Replacing the long-range repulsion in a C₁₂H₁₀ hydrocarbon with one square and one hexagon by a short-range lower bound

The molecule is C₁₂H₁₀, with the SMILES C=CC=C1C=CC(=C)C2=C1C=C2. Its 12 carbons, numbered in that order, have one π orbital each, and the 13 bonds are 1–2–…–8, 9–10–11–12, 4–10, 7–9 and 9–12. The Hamiltonian is H = −Σ tᵢⱼhᵢⱼ + U Σ nᵢ↑nᵢ↓ + Σ Vᵢⱼ(nᵢ − 1)(nⱼ − 1), where hᵢⱼ = Σσ (c†ᵢσ cⱼσ + h.c.) hops along a bond. The hopping tᵢⱼ is 2.6 eV on 1–2, 3–4, 5–6 and 7–8, 2.2 eV on 2–3, 4–5, 4–10, 6–7 and 7–9, and 2.4 eV on the other bonds, with U = 11.26 eV. The geometry is idealized as flat, with bonds of 1.4 Å, regular rings, radial bonds from the rings and 120° angles in the chains; 1–2–3–4 and 2–3–4–10 are trans. The last sum has each pair of atoms once. At r Å apart, Vᵢⱼ is Ohno's form U/√(1 + (Ur/14.4)²) rounded to 0.01 eV, which at the shortest distances gives 7.59 eV at 1.40 Å, 6.11 eV at 1.98 Å and 5.25 eV at 2.425 Å.

E₀ is the lowest energy of this finite Pariser–Parr–Pople model with 12 π electrons. How much of the repulsion can a short-range model keep, while staying below it as an operator?

Bounds are rounded outwards (lower ones down, upper ones up), and the uniform repulsion W is rounded down. Errors come from the printed numbers.

Up to one-body terms the repulsion is ½Σᵢⱼ Vᵢⱼnᵢnⱼ, with Vᵢᵢ = U. Some of its rows are:
atom 1: 11.26, 7.59, 5.25, 3.67, 3.28, 2.51, 2.20, 1.82, 2.31, 2.87, 2.47, 2.09
atom 2: 7.59, 11.26, 7.59, 5.25, 4.68, 3.28, 2.77, 2.20, 2.87, 3.67, 2.93, 2.47
atom 3: 5.25, 7.59, 11.26, 7.59, 5.25, 3.67, 3.28, 2.51, 3.67, 5.25, 4.01, 3.16
atom 4: 3.67, 5.25, 7.59, 11.26, 7.59, 5.25, 4.68, 3.28, 5.25, 7.59, 4.81, 4.01
atom 5: 3.28, 4.68, 5.25, 7.59, 11.26, 7.59, 5.25, 3.67, 4.68, 5.25, 3.57, 3.37
atom 6: 2.51, 3.28, 3.67, 5.25, 7.59, 11.26, 7.59, 5.25, 5.25, 4.68, 3.37, 3.57

Put xᵢ = nᵢ − 1, so that Σxᵢ = 0; all eigenvalues below are on such neutral vectors. If V − W is positive semidefinite on them, dropping ½x·(V − W)x can only lower the energy. This is Onsager's argument, and it leaves the repulsion W and a one-body potential. The simpler model's ground state, tried in the full H, also gives an upper bound. A uniform on-site W can be as large as V's least eigenvalue, 1.579 eV, whose charge pattern is (0.02, −0.08, 0.17, −0.41, 0.27, −0.25, 0.37, −0.10, −0.44, 0.45, −0.24, 0.24). With W = 1.57 eV, the dropped term's mean in H's numerical ground state is spread over V's eigenvectors as follows.

eigenvalue v | ⟨x²⟩ along it | ½(v − 1.57)⟨x²⟩
1.579 | 0.6329 | 0.003
2.147 | 0.5660 | 0.163
2.401 | 0.5487 | 0.228
2.927 | 0.5437 | 0.369
3.861 | 0.5127 | 0.587
4.551 | 0.3880 | 0.578
4.984 | 0.3191 | 0.545
6.341 | 0.1966 | 0.469
10.671 | 0.1500 | 0.683
14.010 | 0.0825 | 0.513
19.449 | 0.0594 | 0.531

A small semidefinite program then chooses, for each of three ranges, a W that is positive semidefinite on neutral vectors and makes that mean nearly least, and V − W ⪰ 0 is checked exactly after rounding. The longest-ranged W is not shown. The table has each entry where some W isn't 0.

atom or pair | V | W on-site | W up to one bond
1 | 11.26 | 6.06 | 7.19
2 | 11.26 | 0.15 | 4.44
3 | 11.26 | 3.82 | 3.37
4 | 11.26 | 0.15 | 4.16
5 | 11.26 | 2.26 | 5.13
6 | 11.26 | 2.70 | 4.00
7 | 11.26 | 0.15 | 4.22
8 | 11.26 | 5.41 | 5.63
9 | 11.26 | 1.13 | 3.75
10 | 11.26 | 1.87 | 3.05
11 | 11.26 | 1.53 | 5.31
12 | 11.26 | 2.55 | 5.36
1–2 | 7.59 | 0 | 2.51
2–3 | 7.59 | 0 | 0.67
3–4 | 7.59 | 0 | 1.14
4–5 | 7.59 | 0 | 1.54
4–10 | 7.59 | 0 | 1.10
5–6 | 7.59 | 0 | 1.63
6–7 | 7.59 | 0 | 1.05
7–8 | 7.59 | 0 | 1.66
7–9 | 7.59 | 0 | 1.39
9–10 | 7.59 | 0 | 0.65
9–12 | 7.59 | 0 | 1.14
10–11 | 7.59 | 0 | 1.02
11–12 | 7.59 | 0 | 2.06

Each interacting model's energy is certified by Barta's inequality in Lieb's cone of spin-reflection-positive states, in about 8.6 s. The best determinant found, which breaks spin symmetry with |n↑ − n↓| up to 0.60, gives −24.265 eV, which is 1.475 eV above the last row's upper bound. Errors are measured from that bound, as shares of this correlation energy.

W | largest eigenvalue of V − W | dropped term's mean in H's state | Σ⟨nᵢ↑nᵢ↓⟩ in the simpler model | E₀ ≥ | E₀ ≤ | lower bound's error
none (Hartree) | 19.45 | 7.809 | degenerate | −35.566 | – | 666%
uniform on-site | 17.88 | 4.669 | 2.52 | −31.353 | −24.434 | 381%
on-site | 17.11 | 3.410 | 2.35 | −29.876 | −24.718 | 280%
up to one bond | 12.23 | 1.489 | 2.17 | −27.407 | −25.516 | 113%
up to two bonds | 6.19 | 0.799 | 2.08 | −26.584 | −25.692 | 57%
all of V | 0.00 | 0.000 | 2.00 | −25.741 | −25.740 | –

Cutting V off in the fluctuations x, while keeping the one-body potential, isn't safe. Taking U alone or U and the bonds' Vᵢⱼ as W leaves least eigenvalues of −9.68 and −11.38 eV in V − W, and gives energies of about −15.353 and −41.513 eV, the first of which is above E₀.